Ground-state bootstrap of a chain of double wells

On the whole of ℝ³, with ħ = 1, H = ½(p_x² + p_y² + p_z²) + V and
  V = −2(x² + y² + z²) + (x⁴ + y⁴ + z⁴) + (x²y² + y²z²).
Bound the ground energy E₀ on both sides.

Bounds, including derived ones, are rounded outwards (lower ones down, upper ones up). Widths, growth factors and percentages come from the printed numbers, and keep two significant digits.

Expanded, V = x⁴ + x²y² + y⁴ + y²z² + z⁴ − 2x² − 2y² − 2z². The ground state is invariant under z → −z, y → −y, x → −x and (x, z) → (z, x). The partial derivatives of V are
  V_x = 4x³ + 2xy² − 4x
  V_y = 2x²y + 4y³ + 2yz² − 4y
  V_z = 2y²z + 4z³ − 4z
Stationarity, ⟨[H, O]⟩ = 0, gives
  O = xp_x: ⟨p_x²⟩ = 4⟨x⁴⟩ + 2⟨x²y²⟩ − 4⟨x²⟩
  O = yp_y: ⟨p_y²⟩ = 2⟨x²y²⟩ + 4⟨y⁴⟩ + 2⟨y²z²⟩ − 4⟨y²⟩
So E₀ = ⟨ε⟩, with ε = 3x⁴ + 3x²y² + 3y⁴ + 3y²z² + 3z⁴ − 4x² − 4y² − 4z².

Every state has ⟨O†O⟩ ≥ 0, and the ground state also has ⟨O†[H, O]⟩ ≥ 0, as O cannot lower its energy. For O = ∂_x + W, with a polynomial W, these are ⟨P⟩ ≥ 0 and ⟨N⟩ ≥ 0, where
  P = xV_x + W² − W_x, N = ½V_xx − 2WV_x + 0.5|∇W|², and likewise in the other variables.

From below:
  O = ∂_x + 0.6x: P₁ = 4x⁴ + 2x²y² − 3.64x² − 0.6
  O = ∂_y + 1.1y: P₂ = 2x²y² + 4y⁴ + 2y²z² − 2.79y² − 1.1
  O = ∂_z + 0.6z: P₃ = 2y²z² + 4z⁴ − 3.64z² − 0.6
  ε − 0.5P₁ − 0.5P₂ − 0.5P₃ = x⁴ + x²y² + y⁴ + y²z² + z⁴ − 2.18x² − 2.605y² − 2.18z² + 1.15
This equals −1.37 + vᵀGv, where the positive pivots of G's Gaussian elimination show that it is a sum of squares:
  v = (z², y², x², 1), G = [1, 0.5, 0, −1.09; 0.5, 1, 0.5, −1.3025; 0, 0.5, 1, −1.09; −1.09, −1.3025, −1.09, 2.52], pivots ≈ 1.0, 0.75, 0.67, 0.053
Hence E₀ ≥ −1.37.

From above:
  O = ∂_x + 2.5x: N₄ = −20x⁴ − 10x²y² + 26x² + y² + 1.125
  O = ∂_y + 2.9y: N₅ = −11.6x²y² − 23.2y⁴ − 11.6y²z² + x² + 29.2y² + z² + 2.205
  O = ∂_z + 2.5z: N₆ = −10y²z² − 20z⁴ + y² + 26z² + 1.125
  −ε − 0.151N₄ − 0.133N₅ − 0.151N₆ = 0.02x⁴ + 0.0528x²y² + 0.0856y⁴ + 0.0528y²z² + 0.02z⁴ − 0.059x² − 0.1856y² − 0.059z² − 0.633015
This equals −0.76 + vᵀGv:
  v = (z², y², x², 1), G = [0.02, 0.0264, 0, −0.0295; 0.0264, 0.0856, 0.0264, −0.0928; 0, 0.0264, 0.02, −0.0295; −0.0295, −0.0928, −0.0295, 0.126985], pivots ≈ 0.020, 0.051, 0.0063, 0.026
Hence E₀ ≤ 0.76.

Give weight 1 to x, y and z and weight 2 to each momentum. Both conditions, for all O up to a total weight, and stationarity, for products of two such O, form a semidefinite program in the moments. Its least and greatest ⟨H⟩ bound E₀, and its duals are checked exactly. The width between the bounds is relative to the zero-point energy, E₀ − min V ≈ 2.08.

constraints | free moments | lower | upper | width | seconds
⟨V⟩ with position moments only | 6 | −2.0001 | none | — | 0.04
weight 2, without ⟨O†[H, O]⟩ ≥ 0 | 6 | −1.32 | none | — | 0.04
weight 2 (13 operators) | 6 | −1.32 | 0.73 | 0.99 | 0.06
weight 3 (32 operators) | 14 | 0.030 | 0.55 | 0.25 | 0.2
weight 4 (71 operators) | 27 | 0.07871 | 0.140 | 0.029 | 0.4
weight 5 (140 operators) | 49 | 0.0793413 | 0.07981 | 2.3×10⁻⁴ | 1
weight 6 (259 operators) | 81 | 0.07935002 | 0.0793546 | 2.2×10⁻⁶ | 5
weight 7 (448 operators) | 131 | 0.07935020 | 0.07935026 | 2.9×10⁻⁸ | 30

Trial states give E₀ ≤ 0.100 (Hartree product) and E₀ ≤ 0.0793546 (24 oscillator states a variable). The bootstrap's upper bound passes the first at weight 5.

With constraints left out at weight 5, each bound's distance from the opposite end of the best interval, [0.07935020, 0.07935026], grows by the factor in brackets:

restriction | lower | upper
momenta appear in no product | 0.003 (×8500) | 0.68 (×1300)
no O above weight 2 mixes variables | 0.061 (×2000) | 0.22 (×310)
no O above weight 2 mixes three variables | 0.079331 (×2.1) | 0.07988 (×1.2)
⟨O†O⟩ only without momenta | 0.0713 (×900) | 0.112 (×71)
no O of weight 5 acts on y | 0.07896 (×44) | 0.095 (×34)

The same constraints bound other means. The further columns are uncertified.

mean of | certified at weight 5 | a loose optimum at weight 2, without ⟨O†[H, O]⟩ ≥ 0 | Hartree product state
x² | [0.48938, 0.48951] | 0.8598 | 0.48
y² | [0.39851, 0.39863] | 0.45 | 0.39
x²y² | [0.17454, 0.17467] | 0.39 | 0.19
x²z² | [0.24213, 0.24258] | 0.74 | 0.23
x⁴ | [0.55757, 0.55779] | 0.7392 | 0.55
p_x² | [0.62194, 0.62234] | 0.29 | 0.62

The loose optimum has ⟨x⁴⟩/⟨x²⟩² = 1.00, as if |x| took a single value, while the true ratio is in [2.326, 2.330]. The covariance of x² and y² is in [−0.02060, −0.02035], so they are anticorrelated. A Gaussian with variances 0.4, 0.36 and 0.4 gives E₀ ≤ 0.290, above the best upper bound by 10% of the zero-point energy.